SU(2) electrons at fillings 2/5, 4/5 and 5/3 of the n = 1 Landau level, with Yukawa repulsion

Electrons with two degenerate flavours on the infinite plane are confined to the n = 1 Landau level, with ν particles per flux quantum. Lengths are in magnetic lengths ℓ, and energies in e²/ℓ. The pair potential is v(r) = exp(−2r)/r, with transform v̂(k) = 2π/√(k² + 4). The level's form factor is F = 1 − (1/2)x, with x = k². We bound ε, the least interaction energy per particle less the uniform mean field, over all flavour states, in this projected model.

Bounds are rounded outwards: lower ones and their terms down, and upper ones (the trial states' energies) up. Gaps and percentages come from the printed numbers.

The guiding centres Rⱼ have a structure factor s = ⟨|Σⱼ exp(ik·Rⱼ)|²⟩/N ≥ 0, averaged over angles and without the mean density's peak. Write x = k² and [f] = ∫s f exp(−x/2) dx. A particle has on average aₘ = 2ν − 2(−1)ᵐ + [Lₘ] ≥ 0 partners of relative angular momentum m, with Laguerre's Lₘ(x). Swapping a pair's flavours gives −(−1)ᵐ, so the SU(2) generators' structure factor, also nonnegative, has moments [Lₘ]′ = 3 − (3/2)aₘ for even m and −3 + (1/2)aₘ for odd m. Pairs of holes can't be negative in number either, so aₘ ≥ 12 − 12/ν for odd m and 4 − 4/ν for even m. With U = (1 − (1/2)x)² v̂/(4π), ε = ε₀ + [U]/2, where ε₀ = −½∫U exp(−x/2) dx = −0.172122, rounded down. Since s ≥ 0, any W ≤ U has [W] ≤ [U], and any Y ≥ 0 has [Y] ≥ 0. A certificate is a W whose moment the constraints bound from below. Interval arithmetic proves each inequality for all x > 0.

ν = 2/5.
W = 0.07715L₀ + 0.0764L₂ + 0.0068L₃ = 0.16035 − 0.1732x + 0.0968x²/2 − 0.0068x³/6 ≤ U
Y = 0.0001L₀ ≥ 0

x | 0.5 | 1 | 2.4 | 4 | 7 | 9.7 | 15
U | 0.1326 | 0.0559 | 0.0079 | 0.1768 | 0.9422 | 2.002 | 4.846
W | 0.0857 | 0.0344 | 0.0078 | 0.1694 | 0.9308 | 2.000 | 4.627
Y | 0.0001 | 0.0001 | 0.0001 | 0.0001 | 0.0001 | 0.0001 | 0.0001

So [W] − [Y]′ = 0.2932 − 0.3207ν + 0.0773a₀ + 0.0764a₂ + 0.0068a₃, and ε ≥ −0.17213 + 0.08246 = −0.08967.

ν = 4/5.
W = 0.069L₀ + 0.068L₂ + 0.004L₃ = 0.141 − 0.148x + 0.08x²/2 − 0.004x³/6 ≤ U

x | 0.5 | 1 | 2.1 | 4 | 7 | 10 | 18.6
U | 0.1326 | 0.0559 | 0.0005 | 0.1768 | 0.9422 | 2.138 | 7.246
W | 0.0769 | 0.0323 | 0.0004 | 0.1463 | 0.8363 | 1.994 | 6.937

So [W] = 0.266 − 0.282ν + 0.069a₀ + 0.068a₂ + 0.004a₃, and ε ≥ −0.17213 + 0.02020 = −0.15193.

ν = 5/3.
W = 0.07735L₀ + 0.0767L₂ + 0.007L₃ = 0.16105 − 0.1744x + 0.0977x²/2 − 0.007x³/6 ≤ U
Y = 0.0001L₀ ≥ 0

x | 0.5 | 1 | 2.5 | 4 | 9.3 | 15
U | 0.1326 | 0.0559 | 0.0123 | 0.1768 | 1.827 | 4.846
W | 0.0859 | 0.0343 | 0.0121 | 0.1704 | 1.826 | 4.599
Y | 0.0001 | 0.0001 | 0.0001 | 0.0001 | 0.0001 | 0.0001

So [W] − [Y]′ ≥ 0.037286 + 0.0775(a₀ − 8/5) + 0.0767(a₂ − 8/5) + 0.007(a₃ − 24/5), and ε ≥ −0.172122 + 0.018643 = −0.153479.

Upper bounds come from Hartree–Fock states with full flavours and one partly filled. Uniform occupation f of a flavour gives its particles fε₀. Two crystals that converged poorly are left out.

State | ν = 2/5 | ν = 4/5 | ν = 5/3
uniform occupation | −0.0688 | −0.1376 | −0.14917
stripes | −0.0786 (period 4.9) | −0.1402 (period 4.9) | −0.15125 (period 4.8)
triangular Wigner crystal | −0.0766 | −0.1410 (of holes) | −0.15127 (of holes)
triangular crystal of 2-particle bubbles | −0.0793 | – | −0.15129 (of holes)
triangular crystal of 3-particle bubbles | −0.0754 | – | –

Optimized lower bounds follow, first from the pair constraints up to a given m, and last with one group of them left out.

Constraints | ν = 2/5 | ν = 4/5 | ν = 5/3 | Time
s ≥ 0 alone | −0.1722 | −0.1722 | −0.17213 | –
m ≤ 1 | −0.1722 | −0.1722 | −0.17213 | 0.03 s
m ≤ 3 | −0.0894 | −0.1511 | −0.15343 | 0.05 s
m ≤ 5 | −0.0894 | −0.1494 | −0.15343 | 0.08 s
m ≤ 7 | −0.0894 | −0.1493 | −0.15343 | 0.1 s
m ≤ 11 | −0.0893 | −0.1492 | −0.15337 | 0.2 s
m ≤ 15 | −0.0893 | −0.1491 | −0.15337 | 0.2 s
m ≤ 19 | −0.0893 | −0.1489 | −0.15337 | 0.3 s
m ≤ 19 without aₘ ≥ 0 | −0.1722 | −0.1722 | −0.15337 | –
m ≤ 19 without the flavour channel | −0.0893 | −0.1492 | −0.15337 | –
m ≤ 19 without hole pairs | – | – | −0.17213 | –

With gaps relative to the best trial energy:
At ν = 2/5, −0.0893 ≤ ε ≤ −0.0793 (13%); at maximal polarization, the pair constraints of the one partly filled flavour give ε ≥ −0.0889.
At ν = 4/5, −0.1489 ≤ ε ≤ −0.1410 (5.6%); at maximal polarization, the pair constraints of the one partly filled flavour give ε ≥ −0.1416.
At ν = 5/3, −0.15337 ≤ ε ≤ −0.15129 (1.4%); at maximal polarization, the pair constraints of the one partly filled flavour give ε ≥ −0.15331.

The first amplitudes at the relaxations' optima are uncertified, and 0 means under 0.0005.

m | 0 | 1 | 2 | 3 | 4 | 5 | 6 | 7
pseudopotential Vₘ | 0.115 | 0.0220 | 0.0911 | 0.0151 | 0.00428 | 0.00148 | 0.000579 | 0.000246
ν = 2/5: aₘ with pair constraints | 0 | 0.51 | 0 | 0 | 0.44 | 5.58 | 0.39 | 0
in the best trial state | 0 | 1.14 | 0 | 0.86 | 0 | 1.68 | 0 | 2.06
ν = 4/5: aₘ with pair constraints | 0 | 3.08 | 0 | 1.03 | 3.93 | 0.40 | 0.08 | 4.80
in the best trial state | 0 | 3.00 | 0 | 3.04 | 0 | 3.18 | 0 | 3.35
ν = 5/3: aₘ with pair constraints | 1.60 | 4.81 | 1.60 | 4.80 | 1.62 | 5.87 | 1.73 | 4.80